He₂³⁺ along a magnetic field of 4.7e9 T

Nuclei of charges 2 and 2 are fixed on the z axis at −0.15 and 0.15, at distances r₁ and r₂ from the electron. In atomic units the nonrelativistic electron has H = ½(p + A)² − 10000 − 2/r₁ − 2/r₂, with A = 10000(−y, x, 0), so B = 20000, and the lowest Landau level is at 0. In the 3D continuum, enclose E, the lowest level with L_z = −3.

Bounds, including those on constants and percentages, are rounded outwards (lower ones down, upper ones up), as are the least and greatest depths. Gaps and percentages come from the printed numbers.

A share 0.005 of p²/2 holds the united charge's level n = 4 at −0.5/0.005, and lowers the Landau level by 40000(1 − √0.995) ≈ 100.1, so E ≥ −201.

The Landau level n costs 20000n. Let Vₙ(z) be the attraction's element between levels 0 and n. A unit charge at the origin has V₀ = 100·[(15 − 18ζ² + 12ζ⁴ − 8ζ⁶)g + 30ζ − 16ζ³ + 8ζ⁵]/48, with ζ = 100·|z| and g = √π exp(ζ²) erfc ζ. That peaks at (5/16)√(10000π) ≤ 55.4, where (Vₙ/V₀)² = 1/16, 9/640 and 5/1024 for n = 1, 2, 3, and falls as 1/|z| − 0.0002/|z|³. On n ≥ 1, a computed matrix norm gives 1/r ≤ 0.43n√B, so the attraction uses at most 4·0.43/√20000 ≤ 0.013 of those levels' cost. Completing the square on them puts E between the lowest levels of the 1D wells V₀ (of all the nuclei) and
  W = V₀ + Y/0.987,  Y = Σ Vₙχₙ over all n ≥ 1.
Freezing z gives χₙ = Vₙ/(20000n), and Schur's test allows the smoothed χₙ = (20000n + ½p_z²)⁻¹Vₙ. The table's Y is summed from unrounded Vₙ.
z | axial attraction | V₀ | V₁ | V₂ | frozen Y | smoothed Y
0 | 26.7 | 26.4 | 0.115 | 0.0012 | 6.6e-7 | 6.7e-7
0.15 | ∞ | 117 | 27.7 | 13 | 0.044 | 0.038
0.155 | 407 | 112 | 24.2 | 11 | 0.033 | 0.030
0.16 | 206 | 101 | 17.7 | 6.4 | 0.017 | 0.017
0.17 | 106 | 78.5 | 8.25 | 1.9 | 0.0035 | 0.0039
0.19 | 55.9 | 50.8 | 2.12 | 0.22 | 2.3e-4 | 2.6e-4
0.25 | 25.0 | 24.6 | 0.189 | 0.0041 | 1.8e-6 | 1.8e-6
0.55 | 7.86 | 7.85 | 0.00369 | 4.9e-6 | 6.8e-10 | 6.8e-10

The nodes of u″ = −q²u, q² = 2(depth + ε), count the levels below ε. Take ε = −50.1 with the frozen W's greatest depth in each step, and ε = −34.1 with V₀'s least. Start from u′(0) = 0, by symmetry, and carry q and u′/u unrounded.
z | greatest | q | final u′/u | least | q | final u′/u
0 to 0.07 | 33.4 | 5.78i | 2.22 | 26.4 | 3.92i | 1.05
0.07 to 0.1 | 45.2 | 3.13i | 2.36 | 33.2 | 1.34i | 1.07
0.1 to 0.12 | 63.4 | 5.16 | 1.74 | 45 | 4.67 | 0.621
0.12 to 0.132 | 83.5 | 8.17 | 0.916 | 63.2 | 7.63 | −0.0785
0.132 to 0.143 | 109 | 10.9 | −0.382 | 83.3 | 9.92 | −1.17
0.143 to 0.158 | 118 | 11.7 | −2.45 | 105 | 11.9 | −3.38
0.158 to 0.17 | 107 | 10.7 | −3.94 | 78.4 | 9.41 | −4.63
0.17 to 0.19 | 78.6 | 7.55 | −5.53 | 50.7 | 5.76 | −5.84
0.19 to 0.21 | 50.9 | 1.26 | −6.26 | 37.1 | 2.45 | −6.75
0.21 to 0.26 | 37.3 | 5.06i | −7.22 | 22.7 | 4.77i | −8.43
Beyond 0.26 the depths 22.9 and 0 add a node if u′/u < −7.38 and −8.26. With 0 and 1 nodes in z > 0, −50.1 ≤ E ≤ −34.1.

With fine steps, and χ₁ to χ_N smoothed and used in the trial f(z)(|0⟩ + Σχₙ|n⟩):
N | lower | upper | gap/binding | seconds
0 | −41.8602 | −41.8537 | 0.016% | 0.6
1 | −41.8600 | −41.8570 | 0.0072% | 0.6
3 | −41.8600 | −41.8573 | 0.0065% | 0.6
10 | −41.8600 | −41.8574 | 0.0062% | 0.6
Relative gaps use the electron's binding energy at the best upper bound, 41.8574, or about 1140 eV. The adiabatic approximation, which keeps V₀ alone, has its level between −41.8562 and −41.8537. So the fine steps account for a gap of at most 0.0060%, and that approximation misses between 0.0028% and 0.016% of the binding. The binding energy is overstated 4.8 times by the shared kinetic energy.

The adiabatic state has ⟨V₀⟩ ≈ 49.4 and √⟨z²⟩ ≈ 0.164 (uncertified), and rms distance from the axis √(8/20000) ≈ 0.0200.

At spacing R the nuclei repel with 4/R:
R | E from | to | total from | to
0.075 | −65.476 | −65.472 | −12.143 | −12.138
0.15 | −54.642 | −54.638 | −27.976 | −27.971
0.225 | −47.019 | −47.015 | −29.242 | −29.237
0.3 | −41.860 | −41.857 | −28.527 | −28.523
0.45 | −35.894 | −35.891 | −27.006 | −27.002
0.6 | −33.014 | −33.011 | −26.348 | −26.344
1.2 | −30.125 | −30.122 | −26.792 | −26.788
So the total has a local minimum between R = 0.15 and 0.3. A lone He⁺ with L_z = −3 has its lowest level between −28.422 and −28.419, so at R = 0.225 the ion lies at least 0.815 below that and a distant bare nucleus.